Ising model on the pyrochlore lattice, with J₁, J₂, J₃′, W and h

The infinite pyrochlore lattice has sites (0,0,0), (1,1,0), (1,0,1), (0,1,1), repeated with periods (2,2,0), (2,0,2) and (0,2,2), with metric R² = x² + y² + z². Each site has a spin σ = ±1, and H = Σ J σᵢσⱼ + Σ W σᵢσⱼσₖ − Σ h σᵢ, counting each pair once, with couplings labelled by symmetry class. W acts on every image of the equilateral triangle (0,0,0), (1,1,0), (1,0,1) (2 per site).

class | R² | example | pairs per site
1 | 2 | (0,0,0) to (1,1,0) | 3
2 | 6 | (0,0,0) to (2,−1,1) | 6
3′ | 8 | (0,0,0) to (2,2,0), a site at its midpoint | 3

Bound the ground-state energy per site, E₀, for (J₁, J₂, J₃′, W, h) = (8, −1, 1, −1, 2), (5, 4, 5, 2, 5), (5, 2, 1, 2, 2), (12, 3, 2, 5, 35) and (6, 1, 1, 2, 6).

With spatial averages M = ⟨σ⟩, C = ⟨σᵢσⱼ⟩ and T = ⟨σᵢσⱼσₖ⟩, the energy per site is E = 3J₁C₁ + 6J₂C₂ + 3J₃′C₃′ + 2WT − hM. An inequality that holds in every state of a small cluster can be averaged over all the cluster's symmetry images. That makes it a linear constraint on these moments in any configuration, periodic or not. Below, a, b, c, … are the values on a cluster's sites, in order, and brackets give the classes of their pairs. Each step adds a constraint that the last optimum violates, and minimizes E again. The steps were picked from a wider search, with the final certificate known.

For (8, −1, 1, −1, 2), E = −2M + 24C₁ − 6C₂ + 3C₃′ − 2T. Term by term, E ≥ −37 at the moments (M, C₁, C₂, C₃′, T) = (1, −1, 1, −1, 1).
On the pair a (0,0,0), b (2,2,0) [in class 3′], L₁ = ⟨(1−a)(1−b)⟩ = 1 − 2M + C₃′ ≥ 0. It was −2 at the last optimum; now linear programming gives E ≥ −35 at (0, −1, 1, −1, 1).
On the equilateral triangle a (0,0,0), b (1,1,0), c (1,0,1) [all pairs in class 1], ⟨(a+b+c)²⟩ = 3 + 6C₁ ≥ 1, as the sum is odd, so L₂ = 1 + 3C₁ ≥ 0. It was −2; now E ≥ −19 at (0, −1/3, 1, −1, 1).
On (0,0,0), (1,1,0), (2,−1,1) [ab in class 1; ac, bc in 2], (a+b−c)² ≥ 1 gives L₃ = 1 + C₁ − 2C₂ ≥ 0. It was −4/3; now E ≥ −15 at (0, −1/3, 1/3, −1, 1).
On (0,0,0), (1,1,0), (2,2,0) [ab, bc in 1; ac in 3′], (a+b+c)² ≥ 1 gives L₄ = 1 + 2C₁ + C₃′ ≥ 0. It was −2/3; now E ≥ −41/3 at (1/3, −1/3, 1/3, −1/3, 1).
On (0,0,0), (1,1,0), (1,0,1) [all pairs in class 1; abc in T], L₅ = ⟨(1−a)(1−b)(1−c)⟩ = 1 − 3M + 3C₁ − T ≥ 0. It was −2; now E ≥ −37/3 at (−1/3, −1/3, 1/3, −1/3, 1).
On the regular tetrahedron a (0,0,0), b (1,1,0), c (1,0,1), d (0,1,1) [all pairs in class 1], ⟨(a+b+c+d+1)²⟩ = 5 + 8M + 12C₁ ≥ 1, so L₆ = 1 + 2M + 3C₁ ≥ 0. It was −2/3; now E ≥ −11 at (0, −1/3, 1/3, −1/3, 0).
The certificate is E + 11 = L₂ + 3L₃ + 3L₄ + 2L₅ + 2L₆, in which no term is negative. From above, a search of periodic cells suggests σ = −1 only where 2x + y ≡ 0, 3 mod 4 (8-site cell). Per cell 16 of 24, 16 of 48 and 16 of 24 pairs are antiparallel, which matches the optimum, so E₀ = −11.
Relative to the ordering energy (a uniformly random configuration’s energy minus this one’s), 11, the gap went 236%, 218%, 73%, 36%, 24%, 12%, 0, and dropping one constraint reopens it to 3.6% (L₂), 36% (L₃), 18% (L₄), 24% (L₅) or 12% (L₆). For general couplings the multipliers are (2J₁ + 2J₂ − 4J₃′ + 10W + h)/2 on L₂, −3J₂ on L₃, 3J₃′ on L₄, −2W on L₅ and (−6W − h)/2 on L₆. Varying J₂ alone, the proof holds for −2 ≤ J₂ ≤ 0.

For (5, 4, 5, 2, 5), E = −5M + 15C₁ + 24C₂ + 15C₃′ + 4T. With L₁ to L₆, E ≥ −43 at (0, 0, −1, −1, −1).
On the rectangle a (2,1,−1), b (0,0,0), c (2,2,0), d (0,1,1) [ac, bd in 1; ab, cd in 2; ad, bc in 3′], ⟨(a+b+c+d+1)²⟩ = 5 + 8M + 4C₁ + 4C₂ + 4C₃′ ≥ 1, so L₇ = 1 + 2M + C₁ + C₂ + C₃′ ≥ 0. It was −1; now E ≥ −119/3 at (1/3, −1/3, −1, −1/3, −1).
On (0,0,0), (2,−1,1) [in class 2], L₈ = ⟨(1−a)(1−b)⟩ = 1 − 2M + C₂ ≥ 0. It was −2/3; now E ≥ −157/5 at (1/5, −1/5, −3/5, −3/5, −1).
On the octahedron a (2,1,−1), b (1,2,−1), c (0,0,0), d (2,2,0), e (1,0,1), f (0,1,1) [ab, ad, bd, ce, cf, ef in 1; ac, ae, bc, bf, de, df in 2; af, be, cd in 3′], ⟨(a+b+c+d+e+f−1)²⟩ = 7 − 12M + 12C₁ + 12C₂ + 6C₃′ ≥ 1, so L₉ = 1 − 2M + 2C₁ + 2C₂ + C₃′ ≥ 0. It was −8/5; now E ≥ −28 at (0, 1, −1, −1, −1).
On a (2,1,−1), b (0,0,0), c (1,1,0), d (2,2,0), e (0,1,1) [ac, ad, bc, be, cd, ce in 1; ab, de in 2; ae, bd in 3′], ⟨(a+b−c+d+e)²⟩ = 5 − 4C₁ + 4C₂ + 4C₃′ ≥ 1, so L₁₀ = 1 − C₁ + C₂ + C₃′ ≥ 0. It was −2; now E ≥ −21 at (−1/5, 1/5, −1, 1/5, −1).
On the octahedron a (2,1,−1), b (1,2,−1), c (0,0,0), d (2,2,0), e (1,0,1), f (0,1,1), add these lines, whose means follow the arrows:
  ab + ad + bd + ce + cf + ef → 6C₁
  ac + ae + bc + bf + de + df → 6C₂
  af + be + cd → 3C₃′
  abd + cef → 2T
Over 2⁶ states the least sum is −3, so L₁₁ = 3 + 6C₁ + 6C₂ + 3C₃′ + 2T ≥ 0. It was −16/5; now E ≥ −15 at (0, 0, 0, −1, 0).
The certificate is E + 15 = (5/6)L₇ + (10/3)L₉ + (9/2)L₁₀ + 2L₁₁ + (1/3)(1 + C₃′). Take σ = −1 only at (0,0,0), (−2,2,0), (3,3,0), (1,0,1), (0,1,1), (3,2,1), (2,3,1), (0,−2,2), (1,−1,2), (−2,0,2), (−1,1,2), (0,−1,3), (−1,0,3), (2,1,3), (1,2,3), (1,1,4), with periods (4,4,0), (4,0,4), (0,4,4) (32-site cell). Per cell 48 of 96, 96 of 192 and 96 of 96 pairs are antiparallel, which matches the optimum, so E₀ = −15.
Relative to the ordering energy, 15, the gap went 187%, 164%, 109%, 87%, 40%, 0, and dropping one constraint reopens it to 4.4% (L₇), 14% (L₉), 60% (L₁₀) or 40% (L₁₁). The simpler choice of σ = −1 only at (0,0,0), (1,1,0), (0,4,0), (1,0,1), (0,1,1), (2,3,1), (1,4,1), (1,3,2), with periods (2,0,2), (2,4,−2), (−2,4,2) (16-site cell) has moments (0, 1/6, −1/6, −2/3, −1/2), so the certificate's nonzero terms are L₇ = 1/3, L₉ = 1/3 and 1 + C₃′ = 1/3, and it lies (5/6)·(1/3) + (10/3)·(1/3) + (1/3)·(1/3) = 3/2 above the lower bound.

For (5, 2, 1, 2, 2), E = −2M + 15C₁ + 12C₂ + 3C₃′ + 4T. With L₁ to L₁₁, E ≥ −32/3 at (1/3, −1/3, −1/3, 1, −1).
On the regular tetrahedron a (0,0,0), b (1,1,0), c (1,0,1), d (0,1,1), add:
  a + b + c + d → 4M
  2(ab + ac + ad + bc + bd + cd) → 12C₁
  3(abc + abd + acd + bcd) → 12T
Over 2⁴ states the least sum is −4, so L₁₂ = 1 + M + 3C₁ + 3T ≥ 0. It was −8/3; now E ≥ −10 at (0, −1/3, −2/3, 1, 0).
On (2,2,0), (1,0,1), (3,1,2) [all pairs in class 2], (a+b+c)² ≥ 1 gives L₁₃ = 1 + 3C₂ ≥ 0. It was −1; now E ≥ −8 at (0, −1/3, −1/3, 1/3, 0).
On a (2,1,−1), b (0,0,0), c (1,1,0), d (2,2,0), e (1,0,1), f (0,1,1), add:
  −(b + c + e + f) − 2(a + d) → −8M
  2(ac + ad + bc + be + bf + cd + ce + cf + ef) → 18C₁
  2(ab + ae + de + df) → 8C₂
  2(af + bd) → 4C₃′
  bce + bcf + bef + cef → 4T
Over 2⁶ states the least sum is −6, so L₁₄ = 3 − 4M + 9C₁ + 4C₂ + 2C₃′ + 2T ≥ 0. It was −2/3; now E ≥ −117/16 at (−3/32, −13/48, −1/3, 11/48, −1/32).
On a (2,1,−1), b (1,2,−1), c (0,0,0), d (1,1,0), e (2,2,0), f (1,0,1), g (0,1,1) [ab, ad, ae, bd, be, cd, cf, cg, de, df, dg, fg in 1; ac, af, bc, bg, ef, eg in 2; ag, bf, ce in 3′], ⟨(a+b+c+d+e+f+g)²⟩ = 7 + 24C₁ + 12C₂ + 6C₃′ ≥ 1, so L₁₅ = 1 + 4C₁ + 2C₂ + C₃′ ≥ 0. It was −25/48; now E ≥ −72/11 at (1/11, −1/11, −1/3, 1/33, −3/11).
The certificate is E + 72/11 = (2/11)L₉ + (10/11)L₁₂ + 2L₁₃ + (7/11)L₁₄ + (17/11)L₁₅. Take σ = −1 only where 5y + 3z ≡ 0, 1, 2, 5, 6, 11, 12 mod 15 (60-site cell). Per cell 104 of 180, 240 of 360 and 64 of 180 pairs are antiparallel, and the moments are (1/15, −7/45, −1/3, 13/45, −1/5), so −72/11 ≤ E₀ ≤ −32/5. The gap, (2/11)·(8/45) + (7/11)·(8/45) = 8/55, comes from L₉ = 8/45 and L₁₄ = 8/45. The search did not close it.
Relative to the ordering energy, 32/5, the gap went 67%, 56%, 25%, 14%, 2.3%, and dropping one constraint widens it to 34% (L₁₂), 48% (L₁₃), 6.3% (L₁₄) or 14% (L₁₅). Dropping just L₉ costs nothing. The simpler choice of σ = −1 only where x ≡ 0 mod 2 (4-site cell) has moments (0, −1/3, −1/3, 1, 0), so the certificate's nonzero terms are L₉ = 2/3 and L₁₄ = 2/3, and it lies (2/11)·(2/3) + (7/11)·(2/3) = 6/11 above the lower bound.

For (12, 3, 2, 5, 35), E = −35M + 36C₁ + 18C₂ + 6C₃′ + 10T. With L₁ to L₁₅, E ≥ −45/2 at (1/2, 0, 0, 0, −1/2).
On the sites of L₁₅, ⟨(a+b+c+d+e+f+g−2)²⟩ = 11 − 28M + 24C₁ + 12C₂ + 6C₃′ ≥ 1, so L₁₆ = 5 − 14M + 12C₁ + 6C₂ + 3C₃′ ≥ 0. It was −2; now E ≥ −19 at (1/3, −1/9, −1/3, 1, −1/3).
On the tetrahedron a (−1,−1,0), b (0,0,0), c (1,0,1), d (0,1,1), add:
  −(b + c + d) − 2a → −5M
  2ab + bc + bd + cd → 5C₁
  2(ac + ad) → 4C₂
  bcd → T
Over 2⁴ states the least sum is −3, so L₁₇ = 3 − 5M + 5C₁ + 4C₂ + T ≥ 0. It was −8/9; now E ≥ −167/9 at (1/3, 1/9, −1/3, 1/9, −5/9).
On a (2,1,−1), b (1,2,−1), c (0,0,0), d (1,1,0), e (2,2,0), f (1,0,1), g (0,1,1), add:
  −4(a + b + c + e + f + g) − 6d → −30M
  2(ad + bd + cd + de + df + dg) + ab + ae + be + cf + cg + fg → 18C₁
  2(ac + af + bc + bg + ef + eg) → 12C₂
  2(ag + bf + ce) → 6C₃′
  abd + ade + bde + cdf + cdg + dfg → 6T
Over 2⁷ states the least sum is −12, so L₁₈ = 2 − 5M + 3C₁ + 2C₂ + C₃′ + T ≥ 0. It was −4/9; now E ≥ −53/3 at (1/3, −1/9, −1/9, 5/9, −1/3).
The certificate is E + 53/3 = (1/4)L₅ + (25/12)L₁₂ + (7/6)L₁₆ + (3/2)L₁₇ + (5/2)L₁₈. Take σ = −1 only where 3x + z ≡ 0, 2 mod 6 (12-site cell). Per cell 20 of 36, 40 of 72 and 8 of 36 pairs are antiparallel, which matches the optimum, so E₀ = −53/3.
Relative to the ordering energy, 53/3, the gap went 27%, 7.5%, 5.0%, 0, and dropping one constraint reopens it to 0.94% (L₅), 23% (L₁₂), 3.3% (L₁₆), 7.5% (L₁₇) or 5.0% (L₁₈). As C₂ = −1/9 − (5/12)L₅ − (1/9)L₁₂ + (1/9)L₁₆ + (1/4)L₁₇ − (1/3)L₁₈, any configuration within ε of E₀ has −1/9 − (5/3)ε ≤ C₂ ≤ −1/9 + (1/6)ε.

For (6, 1, 1, 2, 6), E = −6M + 18C₁ + 6C₂ + 3C₃′ + 4T. With L₁ to L₁₈, E ≥ −23/4 at (1/8, −1/4, −1/4, 1/2, −1/8).
On the sites of L₁₈, add:
  −(a + b + c + e + f + g) − 2d → −8M
  4(ad + bd + cd + de + df + dg) + 2(ab + ae + be + cf + cg + fg) → 36C₁
  2(ac + af + bc + bg + ef + eg) → 12C₂
  2(ag + bf + ce) → 6C₃′
  abd + abe + ade + bde + cdf + cdg + cfg + dfg → 8T
Over 2⁷ states the least sum is −10, so L₁₉ = 5 − 4M + 18C₁ + 6C₂ + 3C₃′ + 4T ≥ 0. It was −1/2; now E ≥ −27/5 at (1/5, −1/5, −1/5, 7/15, −1/5).
The certificate is E + 27/5 = (1/10)L₅ + (3/10)L₁₂ + (1/5)L₁₆ + (4/5)L₁₉. Take σ = −1 only where 5y + z ≡ 0, 1, 3, 8 mod 10 (20-site cell). Per cell 36 of 60, 72 of 120 and 16 of 60 pairs are antiparallel, which matches the optimum, so E₀ = −27/5.
Relative to the ordering energy, 27/5, the gap went 6.5%, 0, and dropping one constraint reopens it to 1.1% (L₅), 7.2% (L₁₂), 1.9% (L₁₆) or 6.5% (L₁₉). For general couplings the multipliers are (13J₁ − 34J₂ − 32J₃′ − 8W + h)/20 on L₅, (16W + 3h − J₁ − 32J₂ − 6J₃′)/20 on L₁₂, (8J₃′ + 2W + h − 2J₁ − 4J₂)/10 on L₁₆, (3J₂ − 3J₃′)/2 on L₁₇ and (2J₁ + 4J₂ + 2J₃′ − 2W − h)/10 on L₁₉. Varying h alone, the proof holds for 4 ≤ h ≤ 14. Below 4 the structure is beaten by σ = −1 only where x ≡ 0 mod 2 (4-site cell), with moments (0, −1/3, −1/3, 1, 0). Above 14 it is beaten by σ = −1 only at (0,0,0), (0,1,1), (0,3,3), (1,1,4), with periods (2,2,0), (2,−2,0), (2,0,6) (12-site cell), with moments (1/3, −1/9, 0, 1/3, −1/3).

The searches whose results were kept took 2 s.